Branching on symmetry in a 2-RDM bound: 5 electrons in 6 orbitals of Ni(CO)₂⁺ with its C4–O5 bond stretched to 1.95 Å

Ni(CO)₂⁺, bent to 120°, with its C4–O5 bond stretched from 1.15 to 1.95 Å. It lies in the xy plane. We keep 5 electrons in 6 localized ROHF/def2-SVP orbitals of the doublet, and freeze the other 50. Filled in the mean field: 1 = s(C4), 2 = σ(C4–O5). Half filled: 3 = dz²(Ni). Empty: 4 = pz(C4), 5 = p(C4), 6 = σ*(C4–O5).

H = Σ h_pq E_pq + ½ Σ (pq|rs)(E_pq E_rs − δ_qr E_ps), where E_pq = a_p†a_q + b_p†b_q, and a and b annihilate up and down electrons. Our bounds are for this finite model, defined by these rounded integrals, with h_pq = h_qp, (pq|rs) = (qp|rs) = (rs|pq) and all others zero. Repulsion integrals under 3 were replaced by their mean field. All energies are in millihartree.
h11 = −2860, h22 = −2437, h33 = −2087, h44 = −2434, h55 = −2419, h66 = −1524, h12 = 2, h13 = 11, h15 = 13, h16 = −36, h23 = −22, h25 = −14, h26 = −314, h35 = 20, h56 = 16
(11|11) = 603, (11|22) = 473, (11|33) = 340, (11|44) = 543, (11|55) = 534, (11|66) = 295, (22|22) = 564, (22|33) = 251, (22|44) = 494, (22|55) = 484, (22|66) = 443, (33|33) = 984, (33|44) = 297, (33|55) = 326, (33|66) = 167, (44|44) = 580, (44|55) = 514, (44|66) = 338, (55|55) = 558, (55|66) = 332, (66|66) = 714
(12|12) = 68, (14|14) = 96, (15|15) = 89, (16|16) = 14, (24|24) = 32, (25|25) = 30, (26|26) = 115, (35|35) = 4, (45|45) = 27, (46|46) = 12, (56|56) = 12
(11|12) = −47, (11|16) = −3, (11|23) = 3, (11|25) = 3, (11|26) = 111, (11|35) = −6, (11|56) = 3, (22|12) = 55, (22|15) = 3, (22|16) = 29, (22|25) = 7, (22|26) = 74, (22|35) = −6, (22|56) = 4, (33|12) = −60, (33|13) = −14, (33|15) = −19, (33|16) = −18, (33|23) = 16, (33|26) = 46, (33|35) = 17, (33|36) = −7, (44|12) = 15, (44|16) = 22, (44|25) = 5, (44|26) = 103, (44|35) = −6, (44|56) = 3, (55|12) = 12, (55|16) = 21, (55|25) = 6, (55|26) = 100, (55|35) = −6, (55|56) = 4, (66|12) = 54, (66|15) = 8, (66|16) = 5, (66|23) = −4, (66|25) = 8, (66|26) = −127, (66|35) = −4, (66|36) = 6, (66|56) = 7
(12|16) = 27, (12|23) = −3, (13|15) = −3, (14|24) = 25, (14|34) = 3, (14|46) = 19, (15|25) = 25, (15|26) = −5, (15|56) = 18, (16|26) = 15, (24|46) = 17, (25|56) = 16, (26|36) = −3

We want a narrow window on the energy E of the lowest doublet. Does symmetry help more than further positivity conditions? The variational 2-RDM (two-electron reduced density matrix) lower bound, or bootstrap, is a semidefinite program. Its unknowns are the one- and two-body moments (expectation values), and it minimizes ⟨H⟩ under conditions that the true state meets. The moments that it finds, the minimizer, need not be those of any state. They can be taken real, and averaged over spin rotations and the changes of orbitals' signs that leave H unchanged. For an open shell, averaging over rotations makes the program smaller but the bound weaker. We start with the sum rules ⟨N⟩ = 5, ⟨E_pq N⟩ = 5⟨E_pq⟩ and ⟨S²⟩ = ¾, and with ⟨O†O⟩ ≥ 0 for every O that removes two electrons (the P condition), adds two (Q) or moves one (G). Our plan from the start is to branch on a symmetry. In the first step we compare that with some cheap conditions, and then we set a target for the gap. At each later step we try further conditions, going on to larger ones, up to a limit, if none gains much. We shortlist them by their results, and from that list keep the cheapest that meets the target, or else the cheapest that gains at least half as much as the best.

For orbital 1, say, α1 = a1†a1, β1 = b1†b1, α1′ = 1 − α1, n1 = E11, m1 = 2 − n1, q1 = n1 − 1, S1 is its spin, and s1 and d1 project on single and double occupation. A configuration lists the number of electrons in each orbital. The upper bound comes from a trial state, here the lowest doublet eigenvector, at −8611.686. Its main configurations, with their weights rounded down, are 221000 96.1%, 201002 1.0%, 021200 0.93%, 021020 0.75%, 211001 0.28%, 201200 0.20%. Numbers are computed in floating point unless they are called proved. Proved bounds are rounded outwards. Unproved energies and gains can be off by 1 in their last digit, as we round them so that they add up. Working uses the printed numbers, an expectation value given without working uses the unrounded moments, and a 0 may be a small number rounded.

Step 1. P, Q and G give −8614.651, which leaves a gap of 2.965. We show a few of the moments, rounded, in units of 10⁻⁴. We mostly pick ones that differ a lot from the trial state's, or that a test below depends on.
moment | meaning | trial state | minimizer
d4 | pz(C4) doubly occupied | 135 | 166
S1·S3 | spin correlation of s(C4) and dz²(Ni) | 0 | −137
S2·S3 | spin correlation of σ(C4–O5) and dz²(Ni) | 0 | −105
S2·S4 | spin correlation of σ(C4–O5) and pz(C4) | 0 | 88
S3·S4 | spin correlation of dz²(Ni) and pz(C4) | 0 | −167
E41² | a pair from s(C4) to pz(C4) | −1931 | −2120
E62² | a pair from σ(C4–O5) to σ*(C4–O5) | −2077 | −2274
Against the trial state, the minimizer changes the terms of H that move no electrons by +6.37. Among the others, it saves most on moving a pair from σ(C4–O5) to σ*(C4–O5) (−2.27), then a pair from s(C4) to pz(C4) (−1.81), then an electron from s(C4) to σ(C4–O5) (−1.54).

To find the numbered tests, we scan thousands of simple inequalities at the minimizer, and pick a few that it breaks, favouring short ones with a large estimated gain.

(1) The spin of σ(C4–O5) can couple to pz(C4) only while that holds one electron, and S2·S4 is −¾ in a singlet and ¼ in a triplet. So S2·S4 ≤ ¼ s4.
⟨¼ s4 − S2·S4⟩ = ¼(130) − 88 = −55.5, which is impossible. The trial state gives 0.

Erdahl's T2 condition is ⟨O†O + OO†⟩ ≥ 0 for any sum O of products of a creator followed by two annihilators. The three-body terms cancel. T2′ extends T2 by letting each of its two squares add its own single annihilators, on any of the same orbitals, to O. Braces limit O to some orbitals. Three sets in braces give the orbitals for each of O's three factors. Doublet or quartet limits O to that spin. We can ask that a few orbitals have a positive reduced density matrix, with only the electron numbers and spins that the other orbitals can complete. Its higher moments are new unknowns, shared with any other condition on those orbitals.
A condition's cost is its number of Lagrange multipliers: one for an equation or inequality, and r(r + 1)/2 for each spin block with r rows, which makes 2034 for P, Q and G. Its least eigenvalue is that of its matrix at the current minimizer, in the moments' units, with a row for each distinct product of operators. Its gain is the rise in the bound when we add it and solve again. A density matrix has a row for each allowed state. Higher moments are chosen to make the least eigenvalue as large as possible, even where kept conditions share them.
To search for good orbitals for a type of condition, we estimate the gains of many choices, solve with up to three of the most promising, and list the best. Other candidates may just take the orbitals of a numbered test. In all we solve with 9 conditions, and list 5.
condition | cost | least eigenvalue | gain
density matrix of {2,4} | 15 | −28 | 0.212
(1) for every choice of orbitals | 30 | – | 0.433
quartet T2 on {1,2,6} | 45 | −41 | 0.827
density matrix of {1,2,6} | 104 | −12 | 1.673
T2′ on {1,2,4}†{1,2}{1,2,4} | 510 | −112 | 0.688

Now consider symmetry. Every term of H changes the number of electrons in {4} by an even amount, so an eigenstate can be taken to have a definite parity there, which is that of the number of singly occupied orbitals.
{4} is even in the trial state, which requires −s4 = 0. The minimizer has ⟨−s4⟩ = −130, which shows that it mixes in the other parity.

We can add the density matrix of such a set with both parities, or branch: solve once with only its even states and once with only its odd ones, and take the lower of the two bounds.
orbitals | both parities | even | odd | gain
{4} | −8614.651 | −8614.194 | −8543.748 | 0.457
As planned, we branch on {4}, which gains less than the best of the conditions above, even though we put a low cap on their cost. Adding all of T1 instead, as defined below, would gain 2.004 at a cost of 2695. The odd branch is already above the trial state, so only the even one needs more work, and its gap is 2.508. We set a target of 0.3. From now on, a density matrix keeps only the states that can occur in that branch.

Step 2.
moment | meaning | trial state | minimizer
n4n5 | electrons in pz(C4) times electrons in p(C4) | 3 | 140
q3n6 | excess electrons in dz²(Ni) times electrons in σ*(C4–O5) | 0 | −64
S1·S3 | spin correlation of s(C4) and dz²(Ni) | 0 | −91
S3·S6 | spin correlation of dz²(Ni) and σ*(C4–O5) | 0 | −80
E62² | a pair from σ(C4–O5) to σ*(C4–O5) | −2077 | −2285

(2) An orbital that is empty or doubly occupied acts as a spin ½ (Anderson's pseudospin), which adding a pair flips. W = ¼[(n4 − 1)(n5 − 1) + (E45² + E54²)] is a product of the pseudospins of pz(C4) and p(C4). It is ¼ or −¾ if neither is singly occupied, and otherwise 0. So W ≤ ¼(1 − s5).
⟨¼(1 − s5) − W⟩ = ⟨¼ n4 + ½ d5 − ¼ n4n5 − ½ E54²⟩ = ¼(325) + ½(131) − ¼(140) − ½(250) = −13.25, which is impossible. The trial state gives 0.9.

(3) X = α3 + β3 + α6 − 1 takes integer values, so X(X − 1) ≥ 0.
⟨½X(X − 1)⟩ = ⟨1 − α3 − β3 − α6 + α3β3 + α3α6 + β3α6⟩ = 10000 − 4992 − 4992 − 166 + 1 + 40 + 93 = −16, which is impossible. The trial state gives 0.3.

T1 is like T2, but for products of three annihilators.
We solve with 17 conditions, and list 10.
condition | cost | least eigenvalue | gain
(2) alone | 1 | – | 0.092
density matrix of {4,5} | 7 | −14 | 0.092
density matrix of {3,6} | 15 | −7.0 | 0.065
(3) for every choice of orbitals | 30 | – | 0.088
T2′ on {4,5} | 81 | −20 | 0.075
density matrix of {1,2,6} | 104 | −9.4 | 1.294
T2′ on {1}†{1,2,6}{1,2,6} | 126 | −59 | 0.593
T1 on {1,4}{1,5}{2,4,5} | 130 | −34 | 0.366
quartet T2 on {1,2,6}†{1,3,5,6}{2,3,5,6} | 465 | −61 | 1.082
T2 on {1,5}†{1,2,5}{2,5,6} | 484 | −66 | 0.391
We keep the density matrix of {1,2,6}, and the gap falls to 1.214.

Step 3.
moment | meaning | trial state | minimizer
d5 | p(C4) doubly occupied | 109 | 124
S3·S5 | spin correlation of dz²(Ni) and p(C4) | 0 | 46
S3·S6 | spin correlation of dz²(Ni) and σ*(C4–O5) | 0 | −36
E41² | a pair from s(C4) to pz(C4) | −1931 | −2028
E62² | a pair from σ(C4–O5) to σ*(C4–O5) | −2077 | −2133

(4) W = S5·S6 − 3 S3·S5 vanishes unless p(C4) has an unpaired electron. If only orbital 6 has one too, W ≥ −¾, and if only 3 has, W ≥ −¾. If both have, W is −½ in the quartet and ½ ± ½√13 in the doublets. So, rounding down, W ≥ −(11/8) s5.
⟨(11/8) s5 + S5·S6 − 3 S3·S5⟩ = (11/8)(20) + (−2) − 3(46) = −112.5, which is impossible. The trial state gives 4.9.

We solve with 13 conditions, and list 7.
condition | cost | least eigenvalue | gain
(4) alone | 1 | – | 0.012
T2 on {1,2,5}†{3}{3,5} | 51 | −55 | 0.216
T1 on {3}{3,6}{1,2,3,5} | 61 | −16 | 0.291
quartet T2 on {2,6}†{1,5,6}{2,5,6} | 78 | −8.4 | 0.043
density matrix of {3,5,6} | 104 | −5.8 | 0.102
T2′ on {1,2,5}†{3}{3,5} | 159 | −55 | 0.217
T1 on {1,2,4,5} | 220 | −17 | 0.250
We keep T2 on {1,2,5}†{3}{3,5}, and the gap falls to 0.998.

Step 4.
moment | meaning | trial state | minimizer
q3 | excess electrons in dz²(Ni) | 0 | −11
m1m2 | holes in s(C4) times holes in σ(C4–O5) | 52 | 120
q3n4 | excess electrons in dz²(Ni) times electrons in pz(C4) | 0 | 30
S2·S3 | spin correlation of σ(C4–O5) and dz²(Ni) | 0 | −15
E41² | a pair from s(C4) to pz(C4) | −1931 | −2030
Against the trial state, the minimizer changes the terms of H that move no electrons by +2.61. Among the others, it saves most on moving a pair from s(C4) to pz(C4) (−0.95), then a pair from s(C4) to p(C4) (−0.46), then a pair from σ(C4–O5) to σ*(C4–O5) (−0.45).

(5) X = α3 + β3 − α4 takes integer values, so X(X − 1) ≥ 0.
⟨½X(X − 1)⟩ = ⟨α4 + α3β3 − α3α4 − β3α4⟩ = 150 + 1 − 83 − 83 = −15, which is impossible. The trial state gives 0.3.

We solve with 20 conditions, and list 10.
condition | cost | least eigenvalue | gain
(5) alone | 1 | – | 0.062
(5) for every choice of orbitals | 30 | – | 0.062
T1 on {3}{3,6}{1,2,3,5} | 61 | −19 | 0.225
T1 on {3}{1,3}{1,2,5,6} | 72 | −18 | 0.215
T2′ on {4,5} | 81 | −4.3 | 0.007
T1 on {1,2,3,5} | 220 | −21 | 0.167
density matrix of {1,4,5,6} | 272 | −0.41 | 0.188
T2 on {2,6}†{1,2,5}{1,2,6} | 484 | −7.2 | 0.053
T1 on {1,2,3,4,5} | 875 | −22 | 0.396
T2′ on {1,2,5,6}†{1,2,6}{1,2,6} | 1068 | −7.6 | 0.091
We keep T1 on {3}{3,6}{1,2,3,5}, and the gap falls to 0.773.

Step 5. The unit is now 10⁻⁵.
moment | meaning | trial state | minimizer
m1n4 | holes in s(C4) times electrons in pz(C4) | 4222 | 4587
m1n5 | holes in s(C4) times electrons in p(C4) | 3446 | 3933
S1·S3 | spin correlation of s(C4) and dz²(Ni) | −1 | −236
S2·S3 | spin correlation of σ(C4–O5) and dz²(Ni) | 1 | 171
E41² | a pair from s(C4) to pz(C4) | −19311 | −19986

(6) This tests the spins and occupations of s(C4), pz(C4) and p(C4) with the T1 operators u = a1a4b5 and v = b1a4a5, writing (u,v) for ⟨u†v + vu†⟩.
(u,u) = ⟨α1α4β5 + α1′α4′β5′⟩ = ⟨α1′ − α1′α4 − α1′β5 + α4β5⟩ = 2029 − 1147 − 981 + 80 = −19, which is already impossible
(v,v) = ⟨β1α4α5 + β1′α4′α5′⟩ = ⟨β1′ − β1′α4 − β1′α5 + α4α5⟩ = 2029 − 1147 − 981 + 80 = −19, which is already impossible
(u,v) = ⟨−a1†b5†b1a5⟩ = −4
For O = u + v, (O,O) = −19 + (−19) + 2(−4) = −46, which is impossible. The trial state gives 19.1.

We solve with 19 conditions, and list 10.
condition | cost | least eigenvalue | gain
T1 on {1,4,5} | 37 | −23 | 0.028
density matrices of {2,4,5,6} and {3,4,5,6} | 544 | −7.7 | 0.088
T2′ on {1,4,5} | 606 | −13 | 0.002
T1 on {1,2,3,4,5} | 875 | −219 | 0.220
T2′ on {1,2,3,5}†{1,2,3}{1,2,3} | 1068 | −849 | 0.105
T2 on {1,2,5,6}†{1,2}{2,3,6} | 1200 | −808 | 0.090
quartet T2 on {1,2,4,5,6}†{1,3,4,5}{2,3,4,5} | 1275 | −229 | 0.082
all of T1 | 2695 | −293 | 0.309
T2′ on {1,2,3,5,6}†{2,3}{1,2,3,6} | 2810 | −881 | 0.166
quartet T2 on {1,2,4,5,6}†{1,3,4,5,6}{2,3,4,5,6} | 2850 | −264 | 0.230
We keep T1 on {1,2,3,4,5}, and the gap falls to 0.553.

Step 6. The unit is now 10⁻⁴.
moment | meaning | trial state | minimizer
m2 | holes in σ(C4–O5) | 363 | 399
n4n5 | electrons in pz(C4) times electrons in p(C4) | 3 | 23
S2·S3 | spin correlation of σ(C4–O5) and dz²(Ni) | 0 | −25
E65 | an electron from p(C4) to σ*(C4–O5) | −31 | −49
E41² | a pair from s(C4) to pz(C4) | −1931 | −1975

(7) This tests the amplitude for moving a pair from pz(C4) to p(C4) with the T2 operators u = b5†a4a6, v = b6†a4a6, w = b4†a5a6 and x = b6†a2a4.
(u,u) = ⟨α4β5′α6 + α4′β5α6′⟩ = ⟨β5 − α4β5 + α4α6 − β5α6⟩ = 122 − 6 + 2 − 4 = 114
(v,v) = ⟨α4α6β6′ + α4′α6′β6⟩ = ⟨β6 + α4α6 − α4β6 − α6β6⟩ = 133 + 2 − 2 − 114 = 19
(w,w) = ⟨β4′α5α6 + β4α5′α6′⟩ = ⟨β4 − β4α5 − β4α6 + α5α6⟩ = 145 − 6 − 2 + 4 = 141
(x,x) = ⟨α2α4β6′ + α2′α4′β6⟩ = ⟨α4 − α2′α4 + α2′β6 − α4β6⟩ = 145 − 40 + 115 − 2 = 218
(u,v) = ⟨b6†b5 − b6†b5α4 − b6†b5α6⟩ = −25 − 2 − (−8) = −19
(u,w) = ⟨−a5†b5†b4a4⟩ = −125
(u,x) = ⟨a6†b6†b5a2⟩ = −10
(v,w) = ⟨−a5†b6†b4a4⟩ = 6
(v,x) = ⟨−a6†a2α4 + a6†a2β6⟩ = −(−8) + 41 = 49
(w,x) = 0
For O = 5u + 5v + 4w − x, (O,O) = 25(114) + 25(19) + 16(141) + 218 + 50(−19) + 40(−125) − 10(−10) + 40(6) − 10(49) − 8(0) = −301, which is impossible. The trial state gives 118.

A triangle inequality says that the probabilities of an occupation pattern on three spin orbitals and of its opposite have a nonnegative sum.
We solve with 13 conditions, and list 10.
condition | cost | least eigenvalue | gain
T2 on {4}†{4}{5} | 4 | 0 | 0.000
(7) with any coefficients | 10 | −4.8 | 0.011
all triangle inequalities | 440 | 0 | 0.000
density matrices of {1,3,4,5} and {1,3,4,6} | 544 | −0.25 | 0.078
T2′ on {1,2,5,6}†{1,2}{1,2,6} | 898 | −6.5 | 0.056
quartet T2 on {1,2,5,6}†{1,3,4,5,6}{2,3,4,5,6} | 1830 | −29 | 0.160
T2 on {2,4,5,6} | 2380 | −6.9 | 0.025
all of T1 | 2695 | −16 | 0.089
T2′ on {1,3,4,5,6} | 10455 | −22 | 0.024
all of T2 | 27531 | −69 | 0.477
We keep all of T2, and the gap falls to 0.076.

That meets the target. Without branching, the same additions and the density matrix of {4} with both parities would leave 0.084. For comparison, the even branch would leave 0.897 with all of T1 at a cost of 2695, or 0.032 with all of T2′ at a cost of 30201.

For the member of the multiplet with Sz = S, which S₊ annihilates, instead of the average over rotations, P, Q and G alone would cost 5772 and leave an energy gap of 1.919.

For the conditions that we kept, the Lagrange multipliers write H as a constant plus terms with nonnegative expectation values (a sum-of-squares certificate, too long to print). Rounding them and the trial state, checking in exact arithmetic and rounding the result outwards proves that the odd branch is at least −8543.748, and that −8611.763 ≤ E ≤ −8611.685.
Evaluating the certificate in the trial state shows where the remaining gap is, rounded so as to add up: 0.004 in P, 0.018 in Q, 0.004 in G, 0.003 in the density matrix of {1,2,6}, 0.001 in T1 on {1,2,3,4,5} and 0.046 in all of T2. The other conditions have under 0.001 each.